Which excitation classes a density-matrix bound needs: chlorous acid (HOClO), (6e, 6o)

The model geometry is C1, with these bond lengths in Å: Cl–O1 1.72; Cl–O2 1.52; O1–H 0.97. Angles: O2–Cl–O1 114°, H–O1–Cl 104°. Dihedral: H–O1–Cl–O2 75°. H is the Coulomb Hamiltonian of 6 electrons in the 6 natural orbitals of a singlet CASSCF/cc-pVDZ solution, with 14 inner orbitals kept full. This finite model is defined by its integrals in double precision, and its lower bounds say nothing about the continuum.

Orbitals (main atomic weights):
1: σ(O1–H); O1 2p 65%, H 1s 29%
2: σ(Cl–O2); O2 2p 55%, Cl 3p 40%
3: mixed; O2 2p 73%, O1 2p 17%
4: σ*(Cl–O1); Cl 3p 34%, O1 2p 23%, O2 2p 21%, non-valence 14%
5: σ*(Cl–O2); Cl 3p 42%, O2 2p 37%
6: σ*(O1–H); H 1s 60%, O1 2p 24%

The determinant Φ with occupations |222000⟩ lies at −609.5671 hartree. E is H's lowest singlet eigenvalue, in millihartree (mEh) from there, and −E will be called the correlation energy. If operators are sorted by whether each index is filled or empty in Φ, which classes tighten the lower bound?

Energy bounds are rounded outwards (lower ones down, upper ones up). The gaps and percentages that follow come from the printed numbers.

⟨H⟩ is linear in the one- and two-electron density matrices (the moments), so its minimum under conditions that every state obeys is a lower bound, here certified in interval arithmetic. The minimizing moments are called the optimum. With annihilators a, occupations n = a†a and their total N, ⟨B†B⟩ ≥ 0 for any linear combination B of monomials aa (D), a†a† (Q) or a†a (G). For aaa (T1) or a†aa (T2), the three-electron terms cancel in ⟨B†B + BB†⟩ ≥ 0. The moments are spin-invariant, and obey the sum rules ⟨X(N − 6)⟩ = ⟨XS_z⟩ = 0 for X = 1 or a†a.

Full CI (175 singlet functions) gives a state Ψ with the leading weights |222000⟩ 0.939, |220200⟩ 0.022, |211110⟩ 0.016, |202020⟩ 0.0099, |022002⟩ 0.0094, |121101⟩ 0.0013 and occupations 1.978, 1.961, 1.934, 0.065, 0.039, 0.022. Ψ proves E ≤ −101.304 and is numerically exact, so a lower bound's gap to that is its own slack. DQG gives E ≥ −105.44 in 0.1 s, a gap of 4.136 mEh, or 4.1% of the correlation energy.

Write o for an annihilator on the filled orbitals 1, 2 and 3, and v for one on the empty 4, 5 and 6. The column Φ has ⟨B†B⟩, or ⟨B†B + BB†⟩, in Φ for a monomial B on distinct spin orbitals. Moments are uncertified. Barring one class of monomials from the B of DQG gives:
class | monomials | Φ | E ≥ without it | factor on the gap
oo (D) | C(6,2) = 15 | 1 | −107.31 | ×1.45
ov (D) | 6×6 = 36 | 0 | −105.72 | ×1.07
vv (D) | C(6,2) = 15 | 0 | −107.33 | ×1.46
o†o† (Q) | C(6,2) = 15 | 0 | −107.28 | ×1.44
o†v† (Q) | 6×6 = 36 | 0 | −105.86 | ×1.10
v†v† (Q) | C(6,2) = 15 | 1 | −107.26 | ×1.44
o†o (G) | 6×6 = 36 | 0 | −177.5 | ×18.4
o†v (G) | 6×6 = 36 | 0 | −368 | ×64.5
v†o (G) | 6×6 = 36 | 1 | −364 | ×63.5
v†v (G) | 6×6 = 36 | 0 | −162.0 | ×14.7

Without vv, the optimum violates D, for example on orbitals 3 [mixed], 4 [σ*(Cl–O1)] and 6 [σ*(O1–H)]. Take B₁ = a₃↓a₃↑, B₂ = a₄↓a₄↑ and B₃ = a₆↓a₆↑.
rounded mean of | Ψ | optimum
B₁†B₁ = n₃↑n₃↓ | 0.9584 | 0.9577
B₂†B₂ = n₄↑n₄↓ | 0.0239 | 0.0262
B₃†B₃ = n₆↑n₆↓ | 0.0100 | 0.0103
B₁†B₂ = a†₃↑a†₃↓a₄↓a₄↑ | −0.1484 | −0.1598
B₁†B₃ = a†₃↑a†₃↓a₆↓a₆↑ | −0.0016 | −0.0205
B₂†B₃ = a†₄↑a†₄↓a₆↓a₆↑ | 0.0008 | −0.0078
For B = B₁ + 4B₂ + 3B₃, the last column gives ⟨B†B⟩ = 0.9577 + 16×0.0262 + 9×0.0103 − 8×0.1598 − 6×0.0205 − 24×0.0078 = −0.1190, against 0.2532 in Ψ.

Without o†o†, the optimum violates Q, for example on orbitals 1 [σ(O1–H)], 3 [mixed] and 4 [σ*(Cl–O1)]. Take B₁ = a†₄↑a†₄↓, B₂ = a†₃↑a†₃↓ and B₃ = a†₁↑a†₁↓.
rounded mean of | Ψ | optimum
B₁†B₁ = (1−n₄↑)(1−n₄↓) = 1 − n₄↑ − n₄↓ + n₄↑n₄↓ | 0.959 | 0.959
B₂†B₂ = (1−n₃↑)(1−n₃↓) = 1 − n₃↑ − n₃↓ + n₃↑n₃↓ | 0.024 | 0.024
B₃†B₃ = (1−n₁↑)(1−n₁↓) = 1 − n₁↑ − n₁↓ + n₁↑n₁↓ | 0.010 | 0.011
B₁†B₂ = a₄↓a₄↑a†₃↑a†₃↓ = a†₃↑a†₃↓a₄↓a₄↑ | −0.148 | −0.158
B₁†B₃ = a₄↓a₄↑a†₁↑a†₁↓ = a†₁↑a†₁↓a₄↓a₄↑ | −0.005 | −0.045
B₂†B₃ = a₃↓a₃↑a†₁↑a†₁↓ = a†₁↑a†₁↓a₃↓a₃↑ | 0.001 | −0.004
For B = B₁ + 4B₂ + 3B₃, the last column gives ⟨B†B⟩ = 0.959 + 16×0.024 + 9×0.011 − 8×0.158 − 6×0.045 − 24×0.004 = −0.188, against 0.243 in Ψ.

Without o†v, the optimum violates G, for example on orbitals 2 [σ(Cl–O2)], 3 [mixed], 4 [σ*(Cl–O1)] and 5 [σ*(Cl–O2)]. Take B₁ = a†₅↓a₂↓, B₂ = a†₄↑a₃↑ and B₃ = a†₂↑a₅↑.
rounded mean of | Ψ | optimum
B₁†B₁ = n₂↓(1−n₅↓) = n₂↓ − n₂↓n₅↓ | 0.980 | 0.896
B₂†B₂ = n₃↑(1−n₄↑) = n₃↑ − n₃↑n₄↑ | 0.967 | 0.893
B₃†B₃ = (1−n₂↑)n₅↑ = n₅↑ − n₂↑n₅↑ | 0.019 | 0.102
B₁†B₂ = a†₂↓a₅↓a†₄↑a₃↑ = −a†₂↓a†₄↑a₅↓a₃↑ | 0.013 | 0.000
B₁†B₃ = a†₂↓a₅↓a†₂↑a₅↑ = a†₂↑a†₂↓a₅↓a₅↑ | −0.102 | −0.300
B₂†B₃ = a†₃↑a₄↑a†₂↑a₅↑ = −a†₂↑a†₃↑a₅↑a₄↑ | −0.054 | −0.301
For B = B₁ + B₂ + 3B₃, the last column gives ⟨B†B⟩ = 0.896 + 0.893 + 9×0.102 + 2×0.000 − 6×0.300 − 6×0.301 = −0.899, against 1.208 in Ψ.

Now add one three-index class to DQG. An eigenvalue is the least value of a condition's mean square over B with coefficients of norm 1, here at the DQG optimum (– if above −10⁻⁵).
class | monomials | Φ | eigenvalue | E ≥ | gap closed
ooo (T1) | C(6,3) = 20 | 1 | – | −105.44 | 0%
oov (T1) | C(6,2)×6 = 90 | 0 | −0.0047 | −103.99 | 35%
ovv (T1) | 6×C(6,2) = 90 | 0 | −0.0042 | −104.00 | 35%
vvv (T1) | C(6,3) = 20 | 1 | – | −105.44 | 0%
o†oo (T2) | 6×C(6,2) = 90 | 0 | −0.00035 | −105.44 | 0%
o†ov (T2) | 6×6×6 = 216 | 0 | −0.0051 | −103.94 | 36%
o†vv (T2) | 6×C(6,2) = 90 | 1 | – | −105.44 | 0%
v†oo (T2) | 6×C(6,2) = 90 | 1 | – | −105.44 | 0%
v†ov (T2) | 6×6×6 = 216 | 0 | −0.0054 | −103.95 | 36%
v†vv (T2) | 6×C(6,2) = 90 | 0 | −0.00033 | −105.44 | 0%

Within o†ov, the DQG optimum violates T2, for example on orbitals 2 [σ(Cl–O2)], 3 [mixed], 4 [σ*(Cl–O1)] and 5 [σ*(Cl–O2)]. Take B₁ = a†₃↓a₅↓a₃↑ and B₂ = a†₂↑a₄↑a₃↑ (braces are anticommutators).
rounded mean of | Ψ | DQG
{B₁†, B₁} = n₃↑(1−n₃↓)n₅↓ + (1−n₃↑)n₃↓(1−n₅↓) = n₃↓ − n₃↑n₃↓ + n₃↑n₅↓ − n₃↓n₅↓ | 0.0070 | 0.0061
{B₂†, B₂} = (1−n₂↑)n₃↑n₄↑ + n₂↑(1−n₃↑)(1−n₄↑) | 0.0012 | 0.0002
{B₁†, B₂} = −[n₃↑ + (1−n₃↑)]a†₂↑a†₅↓a₄↑a₃↓ = −a†₂↑a†₅↓a₄↑a₃↓ | −0.0016 | −0.0043
In the last column the cross term's size exceeds the Cauchy–Schwarz limit √(0.0061×0.0002) = 0.0011. For B = B₁ + 2B₂, ⟨B†B + BB†⟩ = 0.0061 + 4×0.0002 − 4×0.0043 = −0.0103, against 0.0054 in Ψ. Alone, this 2×2 block gives E ≥ −105.36, closing 1.9% of the gap.

Two classes in the same B also bring their cross terms. The best six of the 21 pairs within T1 or T2:
pair | their separate shares | E ≥ | gap closed
o†ov with v†ov | 36% and 36% | −103.53 | 46%
o†ov with v†oo | 36% and 0% | −103.55 | 46%
o†vv with v†ov | 0% and 36% | −103.55 | 46%
oov with ovv | 35% and 35% | −103.58 | 45%
o†ov with v†vv | 36% and 0% | −103.69 | 42%
o†oo with v†ov | 0% and 36% | −103.70 | 42%

Across o†ov and v†ov, the DQG optimum violates T2, for example on orbitals 2 [σ(Cl–O2)], 3 [mixed], 4 [σ*(Cl–O1)] and 6 [σ*(O1–H)]. Take B₁ = a†₂↓a₄↑a₃↑ and B₂ = a†₆↓a₄↑a₃↑.
rounded mean of | Ψ | DQG
{B₁†, B₁} = (1−n₂↓)n₃↑n₄↑ + n₂↓(1−n₃↑)(1−n₄↑) = n₂↓ − n₂↓n₃↑ − n₂↓n₄↑ + n₃↑n₄↑ | 0.00063 | 0.00001
{B₂†, B₂} = n₃↑n₄↑(1−n₆↓) + (1−n₃↑)(1−n₄↑)n₆↓ | 0.00050 | −0.00005
{B₁†, B₂} = −[n₃↑n₄↑ − (1−n₃↑)(1−n₄↑)]a†₆↓a₂↓ = (1 − n₃↑ − n₄↑)a†₆↓a₂↓ | 0.00000 | −0.00028
The last column's −0.00005 for B₂ is already impossible, and the cross term makes it worse. For B = B₁ + B₂, ⟨B†B + BB†⟩ = 0.00001 − 0.00005 − 2×0.00028 = −0.00060, against 0.00113 in Ψ. Alone, this 2×2 block gains next to nothing.

Across o†ov and v†oo, the DQG optimum violates T2, for example on orbitals 1 [σ(O1–H)], 2 [σ(Cl–O2)] and 5 [σ*(Cl–O2)]. Take B₁ = a†₅↓a₂↑a₁↑ and B₂ = a†₂↓a₅↑a₁↑.
rounded mean of | Ψ | DQG
{B₁†, B₁} = n₁↑n₂↑(1−n₅↓) + (1−n₁↑)(1−n₂↑)n₅↓ = n₅↓ + n₁↑n₂↑ − n₁↑n₅↓ − n₂↑n₅↓ | 0.962 | 0.976
{B₂†, B₂} = n₁↑(1−n₂↓)n₅↑ + (1−n₁↑)n₂↓(1−n₅↑) | 0.022 | 0.008
{B₁†, B₂} = −[n₁↑ + (1−n₁↑)]a†₂↑a†₂↓a₅↓a₅↑ = −a†₂↑a†₂↓a₅↓a₅↑ | 0.102 | 0.111
In the last column the cross term's size exceeds the Cauchy–Schwarz limit √(0.976×0.008) = 0.088. For B = B₁ − 7B₂, ⟨B†B + BB†⟩ = 0.976 + 49×0.008 − 14×0.111 = −0.186, against 0.612 in Ψ. Alone, this 2×2 block gains next to nothing.

From the best pair, classes are added according to the eigenvalue that they expose at the last optimum.
added | eigenvalue | spin-adapted operators | E ≥ | gap over −E | DQG gap closed | seconds
o†ov, v†ov | −0.0057 | 162 | −103.53 | 2.2% | 46% | 0.3
o†vv | −0.0014 | 198 | −103.060 | 1.7% | 58% | 0.4
o†oo | −0.00099 | 234 | −102.169 | 0.85% | 79% | 0.6
v†oo | −0.00056 | 270 | −101.832 | 0.52% | 87% | 0.9
v†vv | −0.00011 | 306 | −101.737 | 0.43% | 90% | 0.9
ooo, oov, ovv, vvv | not calculated | 396 | −101.734 | 0.42% | 90% | 1.1

With 41% of the operators, o†ov and v†ov bring 52% of what all of T1 and T2 bring.